The best shape of cluster for the infinite-U Hubbard model on the square lattice at n = 2/3

Spin-½ electrons move on an infinite two-dimensional lattice, and the operators c are projected so that no site is doubly occupied. The bond vectors, in the lattice basis, are (1,0), (0,1). Each site has four bonds.

  H = −Σ_bonds t T_ij,

with T_ij = Σ_σ (c†_iσ c_jσ + h.c.) and n_i = n_i↑ + n_i↓. Here t = 1. There are n = 2/3 electrons per site, and e is the ground-state energy per site.

Which of these clusters of five sites gives the highest lower bound on e? Sites are named by position, so 10 is the site at (1,0).
  (a) 00 01 02 10 12
  (b) 01 02 10 11 21
  (c) 01 10 11 12 21
  (d) 00 01 02 10 11

Bounds are rounded outwards (lower ones down, upper ones up). Gaps come from the printed numbers.

Averaging a ground state over the lattice's symmetries keeps its energy and gives equivalent terms equal means. So if a cluster operator h has the same total coefficient, for each type of term, as one cell of H − μ Σ n_i, then e − (2/3)μ = ⟨h⟩, which is at least the lowest level λ of h over all sectors of particle number and Sᶻ. Each bound has its own best μ, and a cluster's means refer to a mixture of the lowest states of h with the right density. A cell has two bonds, so with the sites numbered as listed, equal weights are:
cluster | bonds | shape | weight of a bond | of a site
(a) | 12 14 23 35 | path | 1/2 | 1/5
(b) | 12 14 34 45 | tree | 1/2 | 1/5
(c) | 13 23 34 35 | star | 1/2 | 1/5
(d) | 12 14 23 25 45 | 4-ring, one dangling site | 2/5 | 1/5

Upper bounds come from trial states. Uncorrelated sites, filled at random, have energy 0. A Fermi sea with one fixed spin direction on each site (a net spin of 0.33 per site) gives e ≤ −0.7500. Separate strips holding 7/8 of the bonds, in matrix-product states of bond dimension 50, give e ≤ −0.7146. A gap is the distance from a lower bound to −0.7500, relative to the energy 0.7500 gained over the uncorrelated sites.

Each bound is at its best μ. N lists the particle numbers in one optimal mixture, with uncertified probabilities.
cluster | equal weights | optimized weights | gap | N | seconds
(a) | −1.1994 | −1.1548 | 54% | 3 (0.67), 4 (0.33) | 0.1
(b) | −1.1921 | −1.1197 | 49% | 3 (0.67), 4 (0.33) | 0.1
(c) | −1.0787 | −1.0172 | 36% | 3 (0.67), 4 (0.33) | <0.1
(d) | −1.1284 | −1.0688 | 43% | 3 (0.67), 4 (0.33) | 0.1

Cluster (c) is best either way. More bonds do not settle it: (d) has 5, against 4 in (c). Reweighting helps (b) most, by 0.0724.

The weights of (a), at μ = 2.31, round to
  h = −1.33(T_12 + T_23)/2 − 0.67(T_14 + T_35)/2 − 1.15(n_1 + n_3)/2 − 0.77 n_2 − 0.39(n_4 + n_5)/2.
With 0, 1, 2, … electrons the lowest levels are about 0.00, −1.65, −2.42, −2.695, −2.695, −2.31. The proved minimum gives e ≥ −2.6948 + 2.31 × 2/3 = −1.1548.

The weights of (d), at μ = 1.84, round to
  h = −1.07(T_12 + T_25)/2 − 0.64(T_14 + T_45)/2 − 0.29 T_23 − 0.8(n_1 + n_5)/2 − 0.68 n_2 − 0.02 n_3 − 0.34 n_4.
The levels are about 0.00, −1.42, −2.18, −2.298, −2.295, −1.84. The proved minimum gives e ≥ −2.2983 + 1.84 × 2/3 ≥ −1.0717. A separate certificate, not shown, has less rounded coefficients, and its own minimum over all particle numbers gives −1.0688.

For (c), at μ = 1.32, h is the sum over rows of the coefficient times the average of the operators.
operators | equal share | mean at equal shares (uncertified) | optimized coefficient, rounded
n_i, total −1.32:
  n_1, n_2, n_4, n_5 | 4/5 | 0.71 | −0.45
  n_3 | 1/5 | 0.50 | −0.87
The terms that leave no choice add −2(T_13 + T_23 + T_34 + T_35)/4.
The levels are about 0.00, −1.56, −1.886, −1.897, −1.898, −1.32. The proved minimum gives e ≥ −1.8981 + 1.32 × 2/3 = −1.0181. A separate certificate with less rounded coefficients gives −1.0172. Equal weights let ⟨n_1⟩ exceed ⟨n_3⟩ by 0.21, and the optimum brings both to about 0.67.

Two shapes can share H, each adding its own λ. Pairing (c) with (a), (b) or (d) gains nothing at this precision.

Result: −1.0172 ≤ e ≤ −0.7500, a gap of 36%. The lower bound comes from the separate certificate for cluster (c).